Ising model on the breathing kagome lattice, with J₁, J₂, J₃ and J₄

The infinite breathing kagome lattice has sites (0,0), (2,0), (0,2), repeated with periods (5,0) and (0,5), with metric R² = x² + xy + y². Each site has a spin σ = ±1, and H = Σ J σᵢσⱼ, counting each pair once, with couplings labelled by symmetry class.

class | R² | example | pairs per site
1 | 4 | (0,0) to (2,0) | 1
2 | 9 | (−3,0) to (0,0) | 1
3 | 19 | (−3,0) to (0,2) | 2
4 | 25 | (0,0) to (5,0) | 2

Bound the ground-state energy per site, E₀, for (J₁, J₂, J₃, J₄) = (4, 1, 2, 1), (6, 6, 5, 1), (2, 2, 1, 2), (4, −3, −1, −1) and (5, −1, 1, 1).

With spatial averages C = ⟨σᵢσⱼ⟩, the energy per site is E = J₁C₁ + J₂C₂ + 2J₃C₃ + 2J₄C₄. An inequality that holds in every state of a small cluster can be averaged over all the cluster's symmetry images. That makes it a linear constraint on these moments in any configuration, periodic or not. Below, a, b, c, … are the values on a cluster's sites, in order, and brackets give the classes of their pairs. Each step adds a constraint that the last optimum violates, and minimizes E again. The steps were picked from a wider search, with the final certificate known.

For (4, 1, 2, 1), E = 4C₁ + C₂ + 4C₃ + 2C₄. Term by term, E ≥ −11 at the moments (C₁, C₂, C₃, C₄) = (−1, −1, −1, −1).
On the triangle a (0,0), b (5,0), c (0,2) [ac in class 1; bc in 3; ab in 4], ⟨(a+b+c)²⟩ = 3 + 2C₁ + 2C₃ + 2C₄ ≥ 1, as the sum is odd, so L₁ = 1 + C₁ + C₃ + C₄ ≥ 0. It was −2 at the last optimum; now linear programming gives E ≥ −7 at (−1, −1, −1, 1).
On the equilateral triangle a (5,0), b (0,2), c (2,5) [all pairs in class 3], (a+b+c)² ≥ 1 gives L₂ = 1 + 3C₃ ≥ 0. It was −2; now E ≥ −17/3 at (−1, −1, −1/3, 1/3).
On (0,0), (2,0), (0,2) [all pairs in class 1], (a+b+c)² ≥ 1 gives L₃ = 1 + 3C₁ ≥ 0. It was −2; now E ≥ −13/3 at (−1/3, −1, −1/3, −1/3).
On (0,−3), (−3,0), (0,0) [all pairs in class 2], (a+b+c)² ≥ 1 gives L₄ = 1 + 3C₂ ≥ 0. It was −2; now E ≥ −11/3 at (−1/3, −1/3, −1/3, −1/3).
On a (0,−3), b (−3,0), c (0,0), d (2,0), e (0,2) [cd, ce, de in 1; ab, ac, bc in 2; ad, be in 3; ae, bd in 4], ⟨(a+b+c+d+e)²⟩ = 5 + 6C₁ + 6C₂ + 4C₃ + 4C₄ ≥ 1, so L₅ = 2 + 3C₁ + 3C₂ + 2C₃ + 2C₄ ≥ 0. It was −4/3; now E ≥ −29/9 at (−1/3, 1/9, −1/3, −1/3).
The certificate is E + 29/9 = (4/3)L₁ + (2/3)L₂ + (5/9)L₃ + (1/3)L₅, in which no term is negative. From above, a search of periodic cells suggests σ = −1 only where x − y ≡ 0, 2, 7, 10, 13, 18, 20, 23, 27 mod 30 (18-site cell). Per cell 12 of 18, 8 of 18, 24 of 36 and 24 of 36 pairs are antiparallel, which matches the optimum, so E₀ = −29/9.
Relative to the ordering energy (a uniformly random configuration’s energy minus this one’s), 29/9, the gap went 241%, 117%, 76%, 34%, 14%, 0, and dropping one constraint reopens it to 28% (L₁), 41% (L₂), 34% (L₃) or 14% (L₅). For general couplings the multipliers are (6J₄ − 2J₂)/3 on L₁, (2J₃ − 2J₄)/3 on L₂, (3J₁ − J₂ − 6J₄)/9 on L₃ and J₂/3 on L₅. Varying J₃ alone, the proof holds for J₃ ≥ 1.

For (6, 6, 5, 1), E = 6C₁ + 6C₂ + 10C₃ + 2C₄. With L₁ to L₅, E ≥ −20/3 at (−1/3, −1/3, −1/3, 1/3).
The certificate is E + 20/3 = (8/3)L₂ + L₃ + L₄ + L₅. Take σ = −1 only where 2x + y ≡ 2, 4, 9 mod 10 (6-site cell). Per cell 4 of 6, 4 of 6, 8 of 12 and 4 of 12 pairs are antiparallel, which matches the optimum, so E₀ = −20/3.
Relative to the ordering energy, 20/3, dropping one constraint reopens the gap to 80% (L₂), 20% (L₃), 20% (L₄) or 20% (L₅). As C₄ = 1/3 − (1/3)L₂ − (1/2)L₃ − (1/2)L₄ + (1/2)L₅, any configuration within ε of E₀ has 1/3 − (1/2)ε ≤ C₄ ≤ 1/3 + (1/2)ε.

For (2, 2, 1, 2), E = 2C₁ + 2C₂ + 2C₃ + 4C₄. With L₁ to L₅, E ≥ −38/9 at (1/3, −1/9, −1/3, −1).
On (0,−3), (−5,0), (0,0) [ac in 2; ab in 3; bc in 4], (a+b+c)² ≥ 1 gives L₆ = 1 + C₂ + C₃ + C₄ ≥ 0. It was −4/9; now E ≥ −4 at (0, 0, 0, −1).
The certificate is E + 4 = (1/2)L₁ + (1/2)L₅ + (1/2)L₆ + 2(1 + C₄). Take σ = −1 only at (−3,0), (0,0), (0,2), (5,2), (−3,5), (5,5), with periods (10,0), (0,10) (12-site cell). Per cell 6 of 12, 6 of 12, 12 of 24 and 24 of 24 pairs are antiparallel, which matches the optimum, so E₀ = −4.
Relative to the ordering energy, 4, the gap went 5.6%, 0, and dropping one constraint reopens it to 5.6% (L₁), 17% (L₅) or 5.6% (L₆). The simpler choice of σ = −1 only where 2x + y ≡ 0, 7, 9 mod 10 (6-site cell) has moments (−1/3, −1/3, 1/3, −1/3), so the certificate's nonzero terms are L₁ = 2/3, L₆ = 2/3 and 1 + C₄ = 2/3, and it lies (1/2)·(2/3) + (1/2)·(2/3) + 2·(2/3) = 2 above the lower bound.

For (4, −3, −1, −1), E = 4C₁ − 3C₂ − 2C₃ − 2C₄. With L₁ to L₆, E ≥ −25/3 at (−1/3, 1, 1, 1).
On (−3,0), (0,0), (0,2) [bc in 1; ab in 2; ac in 3], (b+c−a)² ≥ 1 gives L₇ = 1 + C₁ − C₂ − C₃ ≥ 0. It was −4/3; now E ≥ −17/3 at (−1/3, 1, −1/3, 1).
On (−3,0), (0,0), (2,0) [bc in 1; ab in 2; ac in 4], (b+c−a)² ≥ 1 gives L₈ = 1 + C₁ − C₂ − C₄ ≥ 0. It was −4/3; now E ≥ −13/3 at (−1/3, −1/3, 1, 1).
On the sites of L₁, (a−b+c)² ≥ 1 gives L₉ = 1 + C₁ − C₃ − C₄ ≥ 0. It was −4/3; now E ≥ −11/3 at (−1/3, 1/3, 1/3, 1/3).
On the sites of L₅, ⟨(c+d+e−a−b)²⟩ = 5 + 6C₁ − 2C₂ − 4C₃ − 4C₄ ≥ 1, so L₁₀ = 2 + 3C₁ − C₂ − 2C₃ − 2C₄ ≥ 0. It was −2/3; now E ≥ −31/9 at (−1/3, 5/9, 1/9, 1/9).
On a (−3,0), b (0,0), c (2,0), d (−5,2), e (0,2), f (0,5), add these lines, whose means follow the arrows:
  2(bc + be + ce) + ad → 7C₁
  −2(ab + ef) → −4C₂
  −2(ae + cf) → −4C₃
  −2(ac + bf) → −4C₄
  af − df → 0, in a further class 6, with R² = 49
Over 2⁶ states the least sum is −5, so L₁₁ = 5 + 7C₁ − 4C₂ − 4C₃ − 4C₄ ≥ 0. It was −4/9; now E ≥ −10/3 at (−1/3, 2/3, 0, 0).
The certificate is E + 10/3 = (1/12)L₃ + L₇ + L₈ + (1/4)L₁₁. Take σ = −1 only where 3x − y ≡ 0, 1, 5, 8, 11, 13, 16, 20, 23, 25, 28, 36 mod 40 (24-site cell). Per cell 16 of 24, 4 of 24, 24 of 48 and 24 of 48 pairs are antiparallel, which matches the optimum, so E₀ = −10/3.
Relative to the ordering energy, 10/3, the gap went 150%, 70%, 30%, 10%, 3.3%, 0, and dropping one constraint reopens it to 2.0% (L₃), 10% (L₇), 10% (L₈) or 3.3% (L₁₁). For general couplings the multipliers are (4J₁ + J₂ + 6J₃ + 6J₄)/12 on L₃, 2J₄ − J₂ on L₇, 2J₃ − J₂ on L₈ and (J₂ − 2J₃ − 2J₄)/4 on L₁₁. Varying J₄ alone, the proof holds for −7/6 ≤ J₄ ≤ −1/2. Below −7/6 the structure is beaten by σ = +1 everywhere, with moments (1, 1, 1, 1). Above −1/2 it is beaten by σ = −1 only where y ≡ 0, 7 mod 10 (6-site cell), with moments (−1/3, 1, −1/3, −1/3).

For (5, −1, 1, 1), E = 5C₁ − C₂ + 2C₃ + 2C₄. With L₁ to L₁₁, E ≥ −4 at (−1/3, 1, −1/3, −1/3).
The certificate is E + 4 = 2L₁ + L₃ + (1 − C₂). Take σ = −1 only where y ≡ 0, 7 mod 10 (6-site cell). Per cell 4 of 6, 0 of 6, 8 of 12 and 8 of 12 pairs are antiparallel, which matches the optimum, so E₀ = −4.
Relative to the ordering energy, 4, dropping one constraint reopens the gap to 33% (L₁) or 11% (L₃). The simpler choice of σ = −1 only where y ≡ 2 mod 5 (3-site cell) has moments (−1/3, −1/3, −1/3, 1), so the certificate's nonzero terms are L₁ = 4/3 and 1 − C₂ = 4/3, and it lies 2·(4/3) + 4/3 = 4 above the lower bound.

The searches whose results were kept took 0.6 s.